The hyperfine ground state of a manganese ion with 13 nuclei

A spin 3/2, S₁, has H = Σ A S₁·I (model values, MHz) with 1 × ⁵⁵Mn (I = 5/2, A = 30), 6 × ¹H (I = 1/2, A = 20), 4 × ¹⁹F (I = 1/2, A = 12) and 2 × ¹⁴N (I = 1, A = 10). Bound the lowest energy E₀.

Bounds are rounded outwards (lower ones down, upper ones up), term by term in the sums for δ. Errors come from the printed bounds.

E₀ is at least the sum of the minima of H's parts, and for spins a ≤ b a dot product lies between −a(b+1) and ab. Nucleus by nucleus, E₀ ≥ −30×(3/2)×(5/2 + 1) − 6×20×(1/2)×(3/2 + 1) − 4×12×(1/2)×(3/2 + 1) − 2×10×1×(3/2 + 1) = −417.5.

Call the groups' total spins S₂ to S₅. A star of bonds has no sign problem, so by Perron–Frobenius the ground state has each at its largest size, K = 5/2 for S₂, 6×1/2 = 3 for S₃, 4×1/2 = 2 for S₄ and 2×1 = 2 for S₅. Lieb–Mattis gives its total spin, S = |5/2 + 3 + 2 + 2 − 3/2| = 8. The collinear state gives E₀ ≤ −(3/2)×(30×5/2 + 20×3 + 12×2 + 10×2) = −268.5, and group by group E₀ ≥ −30×(3/2)×(5/2 + 1) − 20×(3/2)×(3 + 1) − 12×(3/2)×(2 + 1) − 10×(3/2)×(2 + 1) = −376.5.

Slice the couplings into nested layers, each with one coupling to a sum of spins S(…):
  10 S₁·S₂ ≥ −10×(3/2)×(5/2 + 1) = −52.5
  8 S₁·S(2,3) ≥ −8×(3/2)×(11/2 + 1) = −78
  2 S₁·S(2,3,4) ≥ −2×(3/2)×(15/2 + 1) = −25.5
  10 S₁·S(2,3,4,5) ≥ −10×(3/2)×(19/2 + 1) = −157.5
So E₀ ≥ −313.5.

Split S₁ into 3 spins 1/2, and minimize each alone. For spin 1/2 and A > 0 the ground state has every group up and the central spin down, mixed with single flip-flops. Its energy is −ΣAK/2 − δ, where the secular equation reads δ = Σ A²K/(2ΣAK + 2δ − A). Here 2ΣAK = 358 and A²K = 30²×5/2 = 2250, 20²×3 = 1200, 12²×2 = 288, 10²×2 = 200. The right side falls with δ, so upper and lower bounds alternate, starting from half the largest A:
  δ ≤ 15 gives δ ≥ 2250/358 + 1200/368 + 288/376 + 200/378 ≥ 6.28 + 3.26 + 0.76 + 0.52 = 10.82
  δ ≥ 10.82 gives δ ≤ 2250/349.64 + 1200/359.64 + 288/367.64 + 200/369.64 ≤ 6.44 + 3.34 + 0.79 + 0.55 = 11.12
  δ ≤ 11.12 gives δ ≥ 2250/350.24 + 1200/360.24 + 288/368.24 + 200/370.24 ≥ 6.424 + 3.331 + 0.782 + 0.54 = 11.077
  δ ≥ 11.077 gives δ ≤ 2250/350.154 + 1200/360.154 + 288/368.154 + 200/370.154 ≤ 6.426 + 3.332 + 0.783 + 0.541 = 11.082
So E₀ ≥ −3×(358/4 + 11.082) = −301.746.

From above, couple spins of sizes a and b to c (a ⊗ b → c), step by step. In a coupled state Sᵢ acts as gᵢS(X) (projection theorem), with g = 1 at first. Joining X to Y adds the energy G times the product S(X)·S(Y), where G = Σ A gᵢgⱼ over the bonds between them:
  Align S(2,3,4,5) to 19/2: g = 4/19 for spin 2, 5/19 for spin 5/2 and 6/19 for spin 3.
  S₁ with S(2,3,4,5), 3/2 ⊗ 19/2 → 8: product (72 − 3.75 − 99.75)/2 = −15.75, G = 30×(5/19) + 20×(6/19) + 12×(4/19) + 10×(4/19) = 358/19, energy −11277/38.
So E₀ ≤ −11277/38, with S = 8.

Diagonalizing 35 states certifies −301.20 ≤ E₀ ≤ −301.19 MHz. Measured from the upper end, and relative to the 32.69 that it gains below the collinear state, the errors are 356% for nuclei, 230% for groups, 38% for layers, 1.7% for δ and 14% for the coupled state. At total Sᶻ = 8, ⟨Sᶻ⟩ ≈ −1.307 for S₁, 2.394 for S₂, 2.939 for S₃, 1.985 for S₄ and 1.989 for S₅.